Local energies for Rydberg atoms with blockade on a graph of five sites and five bonds

The bonds ⟨ij⟩ are 1–2, 1–3, 2–4, 3–4, 4–5. Each atom is 0 or 1 (excited, at energy δ), and bonded atoms are never both excited. Each allowed flip has amplitude −g. Enclose the lowest eigenvalue E₀ for
  (a) g = 3 on site 1 and 2 elsewhere; δ = 4 on sites 2, 3 and −4 elsewhere
  (b) g = 1; δ = −2
  (c) g = 1 on site 5, 2 on sites 1, 4 and 3 elsewhere; δ = −1 on site 1, 4 on sites 2, 3 and 0 elsewhere

Bounds are rounded outwards (lower ones down, upper ones up). Percentages come from the rounded numbers as printed.

(a) No off-diagonal element is positive, so by Perron–Frobenius some ground state is nonnegative and has every symmetry. Up to the site permutation (2 3), the amplitudes (with their weights) are ψ₁ on 00000 (1), ψ₂ on 10000 (1), ψ₃ on 01000 (2), ψ₄ on 00010 (1), ψ₅ on 00001 (1), ψ₆ on 10010 (1), ψ₇ on 10001 (1), ψ₈ on 01100 (1), ψ₉ on 01001 (2), ψ₁₀ on 01101 (1). The weight w counts the configurations that share an amplitude. H is symmetric for the squared norm Σ wψ², and ⟨H⟩ = Σ wψ(Hψ)/Σ wψ². On the amplitudes, H acts as
  (Hψ)₁ = −3ψ₂ − 4ψ₃ − 2ψ₄ − 2ψ₅
  (Hψ)₂ = −3ψ₁ − 4ψ₂ − 2ψ₆ − 2ψ₇
  (Hψ)₃ = −2ψ₁ + 4ψ₃ − 2ψ₈ − 2ψ₉
  (Hψ)₄ = −2ψ₁ − 4ψ₄ − 3ψ₆
  (Hψ)₅ = −2ψ₁ − 4ψ₅ − 3ψ₇ − 4ψ₉
  (Hψ)₆ = −2ψ₂ − 3ψ₄ − 8ψ₆
  (Hψ)₇ = −2ψ₂ − 3ψ₅ − 8ψ₇
  (Hψ)₈ = −4ψ₃ + 8ψ₈ − 2ψ₁₀
  (Hψ)₉ = −2ψ₃ − 2ψ₅ − 2ψ₁₀
  (Hψ)₁₀ = −2ψ₈ − 4ψ₉ + 4ψ₁₀
The row sums are −11, −11, −2, −9, −13, −13, −13, 2, −6, −2, so E₀ ≥ −13 (Gershgorin).

For any positive ψ, the lowest level is a weighted average of the entry-by-entry ratios Hψ/ψ, as the overlap of ψ with that nonnegative ground state shows. So the least ratio is a lower bound (Barta), while ⟨H⟩ is an upper bound. ψ = (3, 4, 1, 3, 5, 5, 6, 1, 2, 1) gives Hψ = (−32, −47, −8, −33, −52, −57, −71, 2, −14, −6), with ratios of about −10.67, −11.75, −8, −11, −10.4, −11.4, −11.83, 2, −7, −6. The least gives E₀ ≥ −71/6 ≥ −11.8334, and ⟨H⟩ = (−96 − 188 − 16 − 99 − 260 − 285 − 426 + 2 − 56 − 6)/(9 + 16 + 2 + 9 + 25 + 25 + 36 + 1 + 8 + 1) = −65/6 ≤ −10.8333.

ψ = (8, 13, 2, 9, 12, 16, 19, 1, 3, 1) gives Hψ = (−89, −146, −16, −100, −133, −181, −214, −2, −30, −10), with ratios of about −11.125, −11.23, −8, −11.11, −11.08, −11.31, −11.26, −2, −10, −10. The least gives E₀ ≥ −181/16 = −11.3125, and ⟨H⟩ = (−712 − 1898 − 64 − 900 − 1596 − 2896 − 4066 − 2 − 180 − 10)/(64 + 169 + 8 + 81 + 144 + 256 + 361 + 1 + 18 + 1) ≤ −11.1731.

Hence −11.3125 ≤ E₀ ≤ −11.1731, a gap of 4.4% of the trial energy's depth below the best unsymmetrized configuration (at −8). Numerically (uncertified) E₀ ≈ −11.1923, so the lower bound has 86% of the slack.

(b) Now
  (Hψ)₁ = −ψ₂ − 2ψ₃ − ψ₄ − ψ₅
  (Hψ)₂ = −ψ₁ − 2ψ₂ − ψ₆ − ψ₇
  (Hψ)₃ = −ψ₁ − 2ψ₃ − ψ₈ − ψ₉
  (Hψ)₄ = −ψ₁ − 2ψ₄ − ψ₆
  (Hψ)₅ = −ψ₁ − 2ψ₅ − ψ₇ − 2ψ₉
  (Hψ)₆ = −ψ₂ − ψ₄ − 4ψ₆
  (Hψ)₇ = −ψ₂ − ψ₅ − 4ψ₇
  (Hψ)₈ = −2ψ₃ − 4ψ₈ − ψ₁₀
  (Hψ)₉ = −ψ₃ − ψ₅ − 4ψ₉ − ψ₁₀
  (Hψ)₁₀ = −ψ₈ − 2ψ₉ − 6ψ₁₀
The row sums are −5, −5, −5, −4, −6, −6, −6, −7, −7, −9, so E₀ ≥ −9.

ψ = (1, 1, 1, 1, 2, 1, 1, 2, 2, 4) gives Hψ = (−6, −5, −7, −4, −10, −6, −7, −14, −15, −30), with ratios −6, −5, −7, −4, −5, −6, −7, −7, −7.5, −7.5. The least gives E₀ ≥ −15/2 = −7.5, and ⟨H⟩ = (−6 − 5 − 14 − 4 − 20 − 6 − 7 − 28 − 60 − 120)/(1 + 1 + 2 + 1 + 4 + 1 + 1 + 4 + 8 + 16) = −90/13 ≤ −6.9230.

ψ = (2, 1, 3, 1, 3, 1, 2, 6, 6, 14) gives Hψ = (−11, −7, −20, −5, −22, −6, −12, −44, −44, −102), with ratios of about −5.5, −7, −6.67, −5, −7.33, −6, −6, −7.33, −7.33, −7.29. The least gives E₀ ≥ −22/3 ≥ −7.3334, and ⟨H⟩ = (−22 − 7 − 120 − 5 − 66 − 6 − 24 − 264 − 528 − 1428)/(4 + 1 + 18 + 1 + 9 + 1 + 4 + 36 + 72 + 196) = −65/9 ≤ −7.2222.

Hence −7.3334 ≤ E₀ ≤ −7.2222, a gap of 9.1% of the trial energy's depth below the best unsymmetrized configuration (at −6). Numerically E₀ ≈ −7.2519, so the lower bound has 73% of the slack.

(c) Now
  (Hψ)₁ = −2ψ₂ − 6ψ₃ − 2ψ₄ − ψ₅
  (Hψ)₂ = −2ψ₁ − ψ₂ − 2ψ₆ − ψ₇
  (Hψ)₃ = −3ψ₁ + 4ψ₃ − 3ψ₈ − ψ₉
  (Hψ)₄ = −2ψ₁ − 2ψ₆
  (Hψ)₅ = −ψ₁ − 2ψ₇ − 6ψ₉
  (Hψ)₆ = −2ψ₂ − 2ψ₄ − ψ₆
  (Hψ)₇ = −ψ₂ − 2ψ₅ − ψ₇
  (Hψ)₈ = −6ψ₃ + 8ψ₈ − ψ₁₀
  (Hψ)₉ = −ψ₃ − 3ψ₅ + 4ψ₉ − 3ψ₁₀
  (Hψ)₁₀ = −ψ₈ − 6ψ₉ + 8ψ₁₀
The row sums are −11, −6, −3, −4, −9, −5, −4, 1, −3, 1, so E₀ ≥ −11.

ψ = (5, 4, 2, 3, 4, 3, 3, 1, 2, 1) gives Hψ = (−30, −23, −12, −16, −23, −17, −15, −5, −9, −5), with ratios of about −6, −5.75, −6, −5.33, −5.75, −5.67, −5, −5, −4.5, −5. The least gives E₀ ≥ −6, and ⟨H⟩ = (−150 − 92 − 48 − 48 − 92 − 51 − 45 − 5 − 36 − 5)/(25 + 16 + 8 + 9 + 16 + 9 + 9 + 1 + 8 + 1) = −286/51 ≤ −5.6078.

ψ = (20, 15, 8, 11, 13, 11, 9, 4, 6, 3) gives Hψ = (−113, −86, −46, −62, −74, −63, −50, −19, −32, −16), with ratios of about −5.65, −5.73, −5.75, −5.64, −5.69, −5.73, −5.56, −4.75, −5.33, −5.33. The least gives E₀ ≥ −23/4 = −5.75, and ⟨H⟩ = (−2260 − 1290 − 736 − 682 − 962 − 693 − 450 − 76 − 384 − 48)/(400 + 225 + 128 + 121 + 169 + 121 + 81 + 16 + 72 + 9) = −7581/1342 ≤ −5.6490.

Hence −5.75 ≤ E₀ ≤ −5.6490, a gap of 2.2% of the trial energy's depth below the best unsymmetrized configuration (at −1). Numerically E₀ ≈ −5.6518, so the lower bound has 97% of the slack.